Density-matrix bounds for cis-diazene (HNNH) as the N1–H1 bond stretches, (6e, 6o)

The model geometry is planar C2v, with these bond lengths in Å: N1–N2 1.23; N1–H1, N2–H2 1.04. Angle: H1–N1–N2 113°. Dihedral: H1–N1–N2–H2 0°. From there N1–H1 is set to r = 0.9, 1.04, 1.2, 1.5, 1.8, 2.1 and 2.6 Å, the pieces moving rigidly. At each point H is the Coulomb Hamiltonian of 6 electrons in the 6 natural orbitals of a ¹A′ CASSCF/cc-pVDZ solution, with 5 inner orbitals (5 a′) kept full. This finite model is defined by its integrals in double precision, and its lower bounds say nothing about the continuum.

Orbitals at 1.04 Å (Cs labels; main atomic weights):
1 (a′): σ(N1–N2); N1 2p 45%, N2 2p 32%
2 (a′): σ(N1–H1, N1–N2); N1 2p 52%, H1 1s 31%
3 (a″): π(N1–N2); N 2p 99%
4 (a″): π*(N1–N2); N 2p 99%
5 (a′): σ*(N1–H1, N1–N2); H1 1s 36%, N1 2s 22%, N1 2p 19%
6 (a′): σ*(N1–H1, N1–N2); N1 2p 42%, H1 1s 20%, N2 2p 19%

E(r) is H's lowest singlet eigenvalue, in millihartree (mEh) from −109.996 hartree. The correlation energy will mean its depth below the restricted Hartree–Fock solution of H that is reached from Φ, the closed-shell determinant of these orbitals with most weight in that state. How do the lower bounds hold up along this path, and do MP2 or coupled cluster fall below them?

Energy bounds are rounded outwards (lower ones down, upper ones up), and MP2, CCSD and CCSD(T) energies towards E. The bounds' gaps, and the percentages that follow, come from the printed numbers.

⟨H⟩ is linear in the one- and two-electron density matrices (the moments), so its minimum under conditions that every state obeys is a lower bound, here certified in interval arithmetic. The minimizing moments are called the optimum. With annihilators a, occupations n = a†a and their total N, ⟨B†B⟩ ≥ 0 for any linear combination B of monomials aa (D), a†a† (Q) or a†a (G). For aaa (T1) or a†aa (T2), the three-electron terms cancel in ⟨B†B + BB†⟩ ≥ 0. The moments are spin-invariant, and obey the sum rules ⟨X(N − 6)⟩ = ⟨XS_z⟩ = 0 for X = 1 or a†a.

Full CI gives the trial state Ψ (¹A′), which is numerically exact, so the gaps below are the lower bounds' own slack.
r | natural occupations | weight of Φ | correlation energy | E ≤
0.9 Å | 1.99 1.98 1.92 0.08 0.02 0.01 | 0.94 | 102 | −86.143
1.04 Å | 1.98 1.98 1.92 0.08 0.02 0.02 | 0.94 | 107 | −106.533
1.2 Å | 1.98 1.96 1.92 0.08 0.04 0.02 | 0.93 | 114 | −96.819
1.5 Å | 1.98 1.92 1.89 0.11 0.08 0.02 | 0.89 | 132 | −59.558
1.8 Å | 1.98 1.91 1.74 0.26 0.09 0.02 | 0.82 | 157 | −32.615
2.1 Å | 1.98 1.91 1.55 0.45 0.09 0.02 | 0.73 | 187 | −18.333
2.6 Å | 1.98 1.91 1.29 0.71 0.09 0.02 | 0.61 | 238 | −9.592

Lower bounds, with each gap as a share of the correlation energy:
r | DQ | DQG | DQG+T1 | DQG+T1+T2
0.9 Å | −400 (308%) | −91.45 (5.2%) | −87.735 (1.6%) | −86.389 (0.24%)
1.04 Å | −450 (321%) | −112.27 (5.4%) | −108.300 (1.7%) | −106.820 (0.27%)
1.2 Å | −466 (324%) | −103.03 (5.4%) | −98.83 (1.8%) | −97.164 (0.30%)
1.5 Å | −439 (287%) | −66.28 (5.1%) | −61.86 (1.7%) | −59.964 (0.31%)
1.8 Å | −397 (232%) | −39.46 (4.4%) | −34.91 (1.5%) | −33.026 (0.26%)
2.1 Å | −376 (191%) | −25.28 (3.7%) | −20.56 (1.2%) | −18.726 (0.21%)
2.6 Å | −374 (153%) | −16.58 (2.9%) | −11.565 (0.83%) | −9.930 (0.14%)
mean seconds | 0.02 | 0.04 | 0.08 | 0.4

Next is the DQG optimum, uncertified. An eigenvalue is the least value of a condition's mean square over B with coefficients of norm 1 (– if above −10⁻⁵).
r | DQG gap | largest difference from Ψ's occupations | T1 eigenvalue | T2 eigenvalue | gap closed by T1
0.9 Å | 5.307 | 0.0078 | −0.0035 | −0.0048 | 70%
1.04 Å | 5.737 | 0.0082 | −0.0040 | −0.0057 | 69%
1.2 Å | 6.211 | 0.0089 | −0.0052 | −0.0080 | 68%
1.5 Å | 6.722 | 0.011 | −0.0082 | −0.013 | 66%
1.8 Å | 6.845 | 0.013 | −0.011 | −0.018 | 66%
2.1 Å | 6.947 | 0.014 | −0.014 | −0.023 | 68%
2.6 Å | 6.988 | 0.016 | −0.017 | −0.030 | 72%

At 1.04 Å, Ψ has the leading weights |222000⟩ 0.938, |220200⟩ 0.033, |121110⟩ 0.0054 (digits are occupations of that point's natural orbitals, in order). The DQG optimum violates T1, for example on orbitals 2 [σ(N1–H1, N1–N2)] and 5, 6 [σ*(N1–H1, N1–N2)]. Take B₁ = a₆↑a₅↓a₂↑ and B₂ = a₆↓a₆↑a₂↑ (braces are anticommutators).
rounded mean of | Ψ | DQG
{B₁†, B₁} = n₂↑n₅↓n₆↑ + (1−n₂↑)(1−n₅↓)(1−n₆↑) = 1 − n₂↑ − n₅↓ − n₆↑ + n₂↑n₅↓ + n₂↑n₆↑ + n₅↓n₆↑ | 0.0026 | 0.0024
{B₂†, B₂} = n₂↑n₆↑n₆↓ + (1−n₂↑)(1−n₆↑)(1−n₆↓) | 0.0040 | 0.0014
{B₁†, B₂} = −[n₂↑n₆↑ − (1−n₂↑)(1−n₆↑)]a†₅↓a₆↓ = (1 − n₂↑ − n₆↑)a†₅↓a₆↓ | 0.0027 | 0.0033
In the last column the cross term's size exceeds the Cauchy–Schwarz limit √(0.0024×0.0014) = 0.0018. For B = B₁ − B₂, ⟨B†B + BB†⟩ = 0.0024 + 0.0014 − 2×0.0033 = −0.0028, against 0.0012 in Ψ. Alone, this 2×2 block gives E ≥ −112.16, closing 1.9% of the gap.

That optimum also violates T2, for example on orbitals 1 [σ(N1–N2)], 2 [σ(N1–H1, N1–N2)] and 6 [σ*(N1–H1, N1–N2)]. Take B₁ = a†₁↓a₆↑a₂↑ and B₂ = a†₂↓a₆↑a₂↑.
rounded mean of | Ψ | DQG
{B₁†, B₁} = (1−n₁↓)n₂↑n₆↑ + n₁↓(1−n₂↑)(1−n₆↑) = n₁↓ − n₁↓n₂↑ − n₁↓n₆↑ + n₂↑n₆↑ | 0.0047 | 0.0021
{B₂†, B₂} = n₂↑(1−n₂↓)n₆↑ + (1−n₂↑)n₂↓(1−n₆↑) | 0.0023 | 0.0016
{B₁†, B₂} = −[n₂↑n₆↑ − (1−n₂↑)(1−n₆↑)]a†₂↓a₁↓ = (1 − n₂↑ − n₆↑)a†₂↓a₁↓ | 0.0026 | 0.0032
In the last column the cross term's size exceeds the Cauchy–Schwarz limit √(0.0021×0.0016) = 0.0018. For B = B₁ − B₂, ⟨B†B + BB†⟩ = 0.0021 + 0.0016 − 2×0.0032 = −0.0027, against 0.0018 in Ψ. Alone, this 2×2 block gives E ≥ −112.18, closing 1.6% of the gap.

At 2.6 Å, where the DQG gap is largest in mEh, Ψ has the leading weights |222000⟩ 0.607, |220200⟩ 0.335, |202020⟩ 0.022. The DQG optimum violates T1, for example on orbitals 2 [π(N1–N2)], 3 [σ(N1–H1)], 4 [σ*(N1–H1)] and 5 [π*(N1–N2)]. Take B₁ = a₄↓a₄↑a₂↑ and B₂ = a₅↓a₄↑a₃↑.
rounded mean of | Ψ | DQG
{B₁†, B₁} = n₂↑n₄↑n₄↓ + (1−n₂↑)(1−n₄↑)(1−n₄↓) = 1 − n₂↑ − n₄↑ − n₄↓ + n₂↑n₄↑ + n₂↑n₄↓ + n₄↑n₄↓ | 0.366 | 0.364
{B₂†, B₂} = n₃↑n₄↑n₅↓ + (1−n₃↑)(1−n₄↑)(1−n₅↓) | 0.003 | 0.002
{B₁†, B₂} = [n₄↑ + (1−n₄↑)]a†₂↑a†₄↓a₅↓a₃↑ = a†₂↑a†₄↓a₅↓a₃↑ | −0.028 | −0.063
In the last column the cross term's size exceeds the Cauchy–Schwarz limit √(0.364×0.002) = 0.027. For B = B₁ + 4B₂, ⟨B†B + BB†⟩ = 0.364 + 16×0.002 − 8×0.063 = −0.108, against 0.190 in Ψ. Alone, this 2×2 block gives E ≥ −15.86, closing 10% of the gap.

That optimum also violates T2, for example on orbitals 2 [π(N1–N2)], 3 [σ(N1–H1)], 4 [σ*(N1–H1)] and 5 [π*(N1–N2)]. Take B₁ = a†₄↓a₅↑a₃↓ and B₂ = a†₄↓a₄↑a₂↓.
rounded mean of | Ψ | DQG
{B₁†, B₁} = n₃↓(1−n₄↓)n₅↑ + (1−n₃↓)n₄↓(1−n₅↑) = n₄↓ − n₃↓n₄↓ + n₃↓n₅↑ − n₄↓n₅↑ | 0.366 | 0.361
{B₂†, B₂} = n₂↓n₄↑(1−n₄↓) + (1−n₂↓)(1−n₄↑)n₄↓ | 0.004 | 0.000
{B₁†, B₂} = [(1−n₄↓) + n₄↓]a†₃↓a†₅↑a₄↑a₂↓ = a†₃↓a†₅↑a₄↑a₂↓ | −0.028 | −0.063
In the last column B₂ has a mean square of about zero, which by Cauchy–Schwarz leaves no room for such a cross term. For B = B₁ + 4B₂, ⟨B†B + BB†⟩ = 0.361 + 16×0.000 − 8×0.063 = −0.143, against 0.206 in Ψ. Alone, this 2×2 block gives E ≥ −16.18, closing 5.7% of the gap.

MP2, CCSD (iterated from the CISD amplitudes) and CCSD(T) are floating-point values for the same H, on the restricted Hartree–Fock solution that Φ relaxes to. A value below a lower bound is marked with the first rung that shows it. Unmarked values lie above E.
r | HOMO–LUMO gap (hartree) | MP2 | CCSD | CCSD(T)
0.9 Å | 0.76 | −69.2 | −85.53 | −85.65
1.04 Å | 0.76 | −87.9 | −105.87 | −106.02
1.2 Å | 0.76 | −75.4 | −96.08 | −96.27
1.5 Å | 0.69 | −28.4 | −58.72 | −59.02
1.8 Å | 0.48 | 13.9 | −31.76 | −32.26
2.1 Å | 0.37 | 44.2 | −17.54 | −18.309
2.6 Å | 0.26 | 69.8 | −9.02 | −10.30 < DQG+T1+T2
CCSD(T) is below this H's exact energy at 2.6 Å, by at least −9.930 − (−10.30) = 0.37 mEh (0.16% of the correlation energy).

One point's lower bound and another's upper bound enclose E(2.6 Å) − E(1.04 Å), which the trial energies put at 96.941.
conditions | at least | at most | width over that
DQG | −16.58 − (−106.533) = 89.953 | −9.592 − (−112.27) = 102.678 | 13%
DQG+T1 | −11.565 − (−106.533) = 94.968 | −9.592 − (−108.300) = 98.708 | 3.9%
DQG+T1+T2 | −9.930 − (−106.533) = 96.603 | −9.592 − (−106.820) = 97.228 | 0.64%
DQG proves that 1.04 Å is the lowest of these points in this orbital space, whereas DQ cannot rule out 0.9 Å, 1.2 Å, 1.5 Å, 1.8 Å, 2.1 Å or 2.6 Å.